Anisotropic chiral two-photon Rabi model: lowest level of a sector

A doublet (σz = ±1, σ₊ = σ₋† = |↑⟩⟨↓|) couples to untruncated oscillators a and b. In units of a's quantum,
H = a†a + b†b + 1.5σz + 0.6(a²σ₊ + a†²σ₋) + 0.3(b†²σ₊ + b²σ₋).
Enclose the lowest energy E among the states that H connects to |0,0,↓⟩ (no quanta in a, none in b).

Bounds are rounded outwards (lower ones down, upper ones up). Gaps, misses and percentage errors come from the printed numbers.

a²σ₊ annihilates |0,0,↓⟩, and b†²σ₊ and a†²σ₋ alternately generate |0,0,↓⟩, |0,2,↑⟩, |2,2,↓⟩, |2,4,↑⟩, |4,4,↓⟩, …. In this chain d(n) = ⟨n|H|n⟩ and β(n) = ⟨n−1|H|n⟩², counting sites from 0.
|2j,2j,↓⟩: d(2j) = 2j + 2j − 1.5 = 4j − 1.5, β(2j) = 0.36(2j)(2j−1).
|2j,2j+2,↑⟩: d(2j+1) = 2j + (2j+2) + 1.5 = 4j + 3.5, β(2j+1) = 0.09(2j+2)(2j+1).
Thus d = −1.5, 3.5, 2.5, 7.5, 6.5, 11.5, 10.5, 15.5, … and β = 0, 0.18, 0.72, 1.08, 4.32, 2.7, 10.8, 5.04, ….

For any weight q > 0, a link can lower the energy by at most qψ(n)² + (β/q)ψ(n−1)², by a completed square. So H ≥ diag R, with R(n) = d(n) − q(n) − β(n+1)/q(n+1) and q(0) = 0. The weights q(2j) = 1.6(2j) and q(2j+1) = 1.6(2j+2) give
R(2j) = 4j − 1.5 − 1.6(2j) − 0.05625(2j+1) = 0.6875j − 1.55625,
R(2j+1) = 4j + 3.5 − 1.6(2j+2) − 0.225(2j+1) = 0.35j + 0.075.
So R = −1.55625, 0.075, −0.86875, 0.425, −0.18125, … and E ≥ R(0) = −1.55625.

Now keep sites 0 to 3 exact. Beyond site 3, R(n) ≥ R(4) = −0.18125 ≥ x = −1.5372, so there the pivots of H − x, eliminated inwards by p(n) = d(n) − x − β(n+1)/p(n+1), are at least q(n). From q(4) = 6.4, rounding down:
p(3): 9.0372 − 4.32/6.4 → 8.3622
p(2): 4.0372 − 1.08/8.3622 → 3.908
p(1): 5.0372 − 0.72/3.908 → 4.8529
p(0): 0.0372 − 0.18/4.8529 → 0.0001
All are positive, so E ≥ −1.5372. The state ψ = (100, −9, 2) has Σψ² = 10085 and Σdψ² = −15000 + 283.5 + 10 = −14706.5, and the links subtract 2(900√0.18 + 18√0.72) ≥ 794.2, so ⟨H⟩ ≤ (−14706.5 − 794.2)/10085 ≤ −1.537.

The coupling lowers the level by S = d(0) − E ≈ 0.0371. Each row is a separate certificate, whose pivots keep more digits than the worked ones.
last site kept | lower (pivots) | upper (chain cut there) | gap/S | time
1 | −1.5375 | −1.5357 | 0.049 | 4 ms
2 | −1.537106 | −1.537046 | 0.0016 | 4 ms
3 | −1.5370916 | −1.5370881 | 9.4e-5 | 3 ms
4 | −1.53709096 | −1.53709085 | 3.0e-6 | 3 ms
5 | −1.5370909340 | −1.5370909265 | 2.0e-7 | 2 ms

The bound −1.55625 misses by 52% of S, of which 66% is ⟨R⟩ − R(0) and 34% the dropped squares. Uncertified, ⟨a†a⟩ ≈ 7.26e-4, ⟨b†b⟩ ≈ 0.0159 and ⟨σz⟩ ≈ −0.985.

Second-order perturbation theory about site 0 gives −1.5 − 0.18/5 ≈ −1.536000, which is too high by 2.9% of S. Fourth order adds (0.18/5²)(0.18/5 − 0.72/4) ≈ −0.001037, and the sum, −1.537037, is too high by 0.15% of S.

With the couplings scaled by λ, new round weights, and the miss and S taken from each row's upper bound:
λ | bound from the least R | E | its miss/S
0.25 | −1.50375 | [−1.50226, −1.50225] | 67%
0.5 | −1.51500 | [−1.50907, −1.50906] | 66%
1.5 | −1.6350 | [−1.5870, −1.5869] | 55%
2 | −1.860 | [−1.666, −1.665] | 118%